An electron in a spherical shell with a metal core: local-energy bounds

In effective atomic units, H = −½∇² − 1/(r² − 4) acts in the 3D continuum region 2 < r < 8, with ψ = 0 on both walls. The potential is the attraction to the electron's image in a grounded metal core. Bound E, the lowest level with ℓ = 0, from both sides. Levels are counted within that sector.

Bounds are rounded outwards (lower ones down, upper ones up). Gaps come from the printed numbers.

Put r = 2 + 6x and write the radial function as f(x)/r. On 0 < x < 1,
  Hf = [−(2x + 3x²)f″ − 6f]/(144x + 216x²).
The boundary conditions are f(0) = 0 and f(1) = 0. If f > 0 inside, E lies between the extremes of the local energy e = Hf/f (Barta). For e to stay finite, f needs f″(0) = −3f′(0) and f″(1) = 0.

Degree 3 allows:
  f = x(1 − x)(2 − x) = 2x − 3x² + x³,
  f′ = 2 − 6x + 3x²,
  f″ = −6 + 6x,
  (144x + 216x²)·Hf = 24x² − 24x³,
  e = 1/(12 + 12x − 9x²).
Expand both polynomials in x^j(1 − x)^(2 − j):
j | numerator | denominator | ratio
0 | 1 | 12 | 0.0833
1 | 2 | 36 | 0.0556
2 | 1 | 15 | 0.0667
The denominators are positive, so f has no other zero and e is a weighted mean of the ratios. Rows 1 and 0, rounded outwards, prove 0.0555 ≤ E ≤ 0.0834. Subdivision sharpens that to 0.0624 ≤ E ≤ 0.0834, with e least near x = 0.67.

Degree 9 does better:
  f = x(1 − x)(136 − 68x + 29x² − 66x³ + 69x⁴ − 46x⁵ + 20x⁶ − 4x⁷) = 136x − 204x² + 97x³ − 95x⁴ + 135x⁵ − 115x⁶ + 66x⁷ − 24x⁸ + 4x⁹,
  f′ = 136 − 408x + 291x² − 380x³ + 675x⁴ − 690x⁵ + 462x⁶ − 192x⁷ + 36x⁸,
  f″ = −408 + 582x − 1140x² + 2700x³ − 3450x⁴ + 2772x⁵ − 1344x⁶ + 288x⁷,
  (144x + 216x²)·Hf = 1284x² − 48x³ − 1410x⁴ − 2010x⁵ + 5496x⁶ − 6024x⁷ + 3600x⁸ − 888x⁹,
  e = (214 + 206x − 29x² − 364x³ + 552x⁴ − 452x⁵ + 148x⁶)/(3264 + 3264x − 1752x² − 540x³ − 720x⁴ + 1380x⁵ − 1176x⁶ + 624x⁷ − 144x⁸).
Expand both polynomials in x^j(1 − x)^(8 − j):
j | numerator | denominator | ratio
0 | 214 | 3264 | 0.065564
1 | 1918 | 29376 | 0.065291
2 | 7405 | 112488 | 0.065829
3 | 15772 | 240276 | 0.065641
4 | 20487 | 313020 | 0.065449
5 | 16730 | 255084 | 0.065586
6 | 8347 | 126900 | 0.065776
7 | 2308 | 35280 | 0.065420
8 | 275 | 4200 | 0.065476
Rows 1 and 2, rounded outwards, prove 0.065291 ≤ E ≤ 0.065830. Subdivision sharpens that to 0.065471 ≤ E ≤ 0.065603, with e least near x = 0.98.

The next level in the sector is Δ ≈ 0.387 higher. Polynomials fitted to flatten e about a numerical solution's energy, checked exactly, give:
degree | lower | upper | gap/Δ | seconds
5 | 0.063 | 0.081 | 0.047 | 0.007
7 | 0.06513 | 0.06606 | 0.0024 | 0.009
9 | 0.065560 | 0.065614 | 1.4e-4 | 0.01
11 | 0.0655847 | 0.0655877 | 7.8e-6 | 0.02
14 | 0.065586141 | 0.065586178 | 9.6e-8 | 0.02

At E ≈ 0.06559 the eigenfunction's series begins x − 1.5x² + 0.713x³ − 0.713x⁴ + 1.11x⁵, and f/136 begins x − 1.5x² + 0.713x³ − 0.699x⁴ + 0.993x⁵. The printed f of degree 9 has ⟨r⟩ ≈ 4.735, against 4.735 for the eigenfunction (both uncertified). Its bounds are 3.4e-4 Δ apart, while its mean energy agrees with E to 1e-8 Δ.

The sector's lowest level of H + gr² is concave in g, with slope ⟨r²⟩. Local-energy bounds put it above 0.0679486 at g = 0.0001, above 0.0632176 at g = −0.0001 and below 0.0655862 at g = 0. The two chords give 23.624 ≤ ⟨r²⟩ ≤ 23.686.